A spin-4 Bose gas with collision energies 0, 5, 5, 4, 5: bounds for all particle numbers

N bosons of spin f = 4 share one spatial mode, so each has 9 states. With n_F the number of pairs of total spin F = 0, 2, 4, 6, 8,
H = 5 n₂ + 5 n₄ + 4 n₆ + 5 n₈.
Bound the ground-state energy E_N for every N, and the energy per pair e = lim 2E_N/N².

Bounds are rounded outwards (lower ones down, upper ones up).

The energy per pair is linear in the fractions x_F of pairs with each F, and any condensate bounds it from above. In one Zeeman state the x_F are squared Clebsch–Gordan coefficients, and the energies are about 5 for |4⟩, 4.533 for |3⟩, 4.745 for |2⟩, 4.788 for |1⟩ and 4.242 for |0⟩. The lowest has x = (1/9, 100/693, 162/1001, 20/99, 490/1287). Among all superpositions of two Zeeman states, the following have the two lowest interior minima. The state √p |3⟩ + √(1 − p) |−3⟩ has (68/15) p² + (68/15) (1 − p)² + (1187/165) p(1 − p), which is 2683/660 ≤ 4.066 at p = 1/2. The state √p |2⟩ + √(1 − p) |−2⟩ has (261/55) p² + (261/55) (1 − p)² + (34/5) p(1 − p), which is 224/55 ≤ 4.073 at p = 1/2. Varying all 9 amplitudes gives e ≤ 4.041, with x ≈ (0.11111, 0, 0.22844, 0.40404, 0.25641).

For k = 1, …, 8, the rank-k multipole's square, N + 2 Σ R_k(F) n_F with the 6j symbol R_k(F) = 9{4 4 F; 4 4 k}, isn't negative. So G_k = Σ R_k(F) x_F ≥ −1/(N − 1), which tends to 0. Minimizing over the x_F under such conditions bounds e from below. Start from e ≥ 0 at x₀ = 1, and each time impose the violated one that gains most.
1. G₇ = (−1430 x₀ + 364 x₂ + 560 x₄ + 76 x₆ + x₈)/1430 is −1 there. Imposing G₇ ≥ 0 gives e ≥ 3.592, at x₀ = 56/199 and x₄ = 143/199. In its place, G₃ (which was −1.0) would give 3.392, G₅ (which was −1.0) would give 2.814 and G₁ (which was −1.0) would give 2.777.
2. G₁ = (−20 x₀ − 17 x₂ − 10 x₄ + x₆ + 16 x₈)/20 is −0.641 there. Imposing G₁ ≥ 0 gives e ≥ 3.802, at x₀ = 9/179, x₆ = 508/537 and x₈ = 2/537. In its place, G₅ (which was −0.49) would give 3.712.
3. G₂ = (1540 x₀ + 883 x₂ − 230 x₄ − 791 x₆ + 784 x₈)/1540 is −0.434 there. Imposing G₂ ≥ 0 gives e ≥ 4.040, at x₀ = 1/9, x₄ = 98/429, x₆ = 40/99 and x₈ = 10/39. In its place, G₃ (which was −0.20) would give 4.040.
All 8 now hold. As Σ x_F = 1,
5 x₂ + 5 x₄ + 4 x₆ + 5 x₈ = 400/99 + (2054/549) G₇ + (5117/6039) G₁ + (301/549) G₂ + (126/305) x₂,
so for every N, (400/99) N(N − 1) − (31022/6039) N ≤ 2E_N ≤ 4.041 N(N − 1).

Before rounding, the two sides agree within 10⁻⁵, so no condensate beats the best one found by more than that, while the mean over all pair states is 23/5. Unrounded, the best condensate has G₁ ≈ 0, G₂ ≈ 0, G₃ ≈ 0, G₄ ≈ 0.23, G₅ ≈ 0, G₆ ≈ 0.28, G₇ ≈ 0, G₈ ≈ 0.14.

At finite N, the bounds on E_N are:
N | ≥ (same certificate) | ≥ (linear program at this N) | ≤ (diagonalization) | ≤ (condensate)
6 | 45.1 | 48.4 | 49.5 | 60.7
8 | 92.5 | 96.9 | 98.8 | 113.2
9 | 122.3 | 127.2 | 131.5 | 145.5
12 | 235.8 | 242.4 | 246.2 | 266.8
16 | 443.7 | 452.5 | 458.6 | 485.0